The scattering parameter of the potential sech⁴(r) in the d wave, bounded by its Born series

In the continuum in three dimensions, H = −∇² + g v(r) (ħ = 1, mass ½), with v(r) = sech⁴(r). At zero energy and ℓ = 2 the radial function R approaches r² − a/r³. How tightly do N Born terms confine a at g = 1200 and g = −38, and what changes with ℓ = 3?

Bounds are rounded outwards (lower ones down, upper ones up), as is the limit on the eigenvalues x, but coefficients in formulas go to the nearest. Percentages, except shares of μ, come from the printed numbers.

In the Born series a = m₀g − m₁g² + m₂g³ − …, each order inserts v and the zero-energy Green function min(r, s)²/(5 max(r, s)³) once more. Piecewise Taylor polynomials enclose these nested integrals in 0.5 s:

m₀ = ∫ r⁶ v dr/5 ≈ 0.1155548
m₁ ≈ 0.0008205756, m₂ ≈ 0.00001233062, m₃ ≈ 2.267202×10⁻⁷, m₄ ≈ 4.486289×10⁻⁹, m₅ ≈ 9.151584×10⁻¹¹, m₆ ≈ 1.892161×10⁻¹²

These are moments of a positive measure μ on the eigenvalues x of the Birman–Schwinger kernel K = √v (−∇²)⁻¹ √v, and a = ∫ g dμ/(1 + gx). Here Tr K ≈ 0.059086 and Tr K² ≈ 0.00061066, which exceeds each x², so 0 < x < 1/40. For g > −40, Jensen's inequality for dμ shows that 0.115555g/(1 + 0.00710118g) is below a for repulsion and above it for attraction. For x dμ it gives a ≤ 0.115555g − 0.000820576g²/(1 + 0.0150268g). For (1 − 40x)dμ, whose mean is (m₁ − 40m₂)/(m₀ − 40m₁) ≈ 0.00395677, it gives a ≥ 0.0982879g/(1 + 0.00395677g) + 0.0172669g/(1 + g/40). With m₀m₂ − m₁² ≈ 7.5152×10⁻⁷, m₀m₃ − m₁m₂ ≈ 1.6080×10⁻⁸ and m₁m₃ − m₂² ≈ 3.3997×10⁻¹¹, the two-point Gauss rule sharpens the first formula to (0.115555g + 0.00165198g²)/(1 + 0.0213972g + 0.0000452377g²). Decimals are shown rounded, while these formulas, the Born sums and the bounds use unrounded ones. The tables use such rules for N moments, fixing nodes at the ends of the range as needed (Radau, Lobatto), and gaps are relative to a as found by direct integration.

At g = 1200 the series diverges, its radius being below m₀/m₁ ≈ 140.8:
N | Born sum | lower | upper | gap
1 | 138.7 | 4.4 | 138.7 | 325%
2 | −1043 | 14.5 | 100.6 | 208%
3 | 20260 | 21.1 | 76.6 | 134%
4 | −449900 | 27.4 | 65.4 | 92%
5 | 1.071×10⁷ | 30.0 | 53.9 | 58%
6 | −2.626×10⁸ | 35.7 | 51.7 | 39%
7 | 6.517×10⁹ | 36.4 | 45.2 | 21%
Direct integration (uncertified) gives 41.3, so the upper bound has 63% of the slack at N = 4.

At g = −38 the sector has no bound state, since 38 < 40:
N | Born sum | lower | upper | gap
1 | −4.391 | −87.9 | −4.39 | 994%
2 | −5.576 | −28.1 | −6.01 | 263%
3 | −6.253 | −17.52 | −7.15 | 123%
4 | −6.725 | −13.64 | −7.95 | 68%
5 | −7.081 | −11.16 | −8.29 | 34%
6 | −7.356 | −9.44 | −8.387 | 13%
7 | −7.573 | −8.63 | −8.4027 | 2.7%
Direct integration (uncertified) gives −8.4048, so the four-term sum misses by 20% and the Gauss rule by 5.4%.

With ℓ = 3, R approaches r³ − a/r⁴:
m₀ = ∫ r⁸ v dr/7 ≈ 0.3204573
m₁ ≈ 0.0005988362, m₂ ≈ 3.777724×10⁻⁶, m₃ ≈ 3.396870×10⁻⁸
Now Tr K ≈ 0.042204 and Tr K² ≈ 0.00022814, so 0 < x < 1/66. For g > −66, 0.306065g/(1 + 0.00124409g) + 0.0143923g/(1 + g/66) ≤ a ≤ 0.320457g − 0.000598836g²/(1 + 0.00630844g). At g = 1200 that is 148 ≤ a ≤ 284, around the integrated 219, a gap of 62% instead of 134%. The Gauss rule (0.320457g + 0.00264460g²)/(1 + 0.0101213g + 7.12503×10⁻⁶ g²) gives a ≥ 179. Numerically, the largest x is 1/84.27 instead of 1/47.80, and its share of μ 4.7% instead of 19%.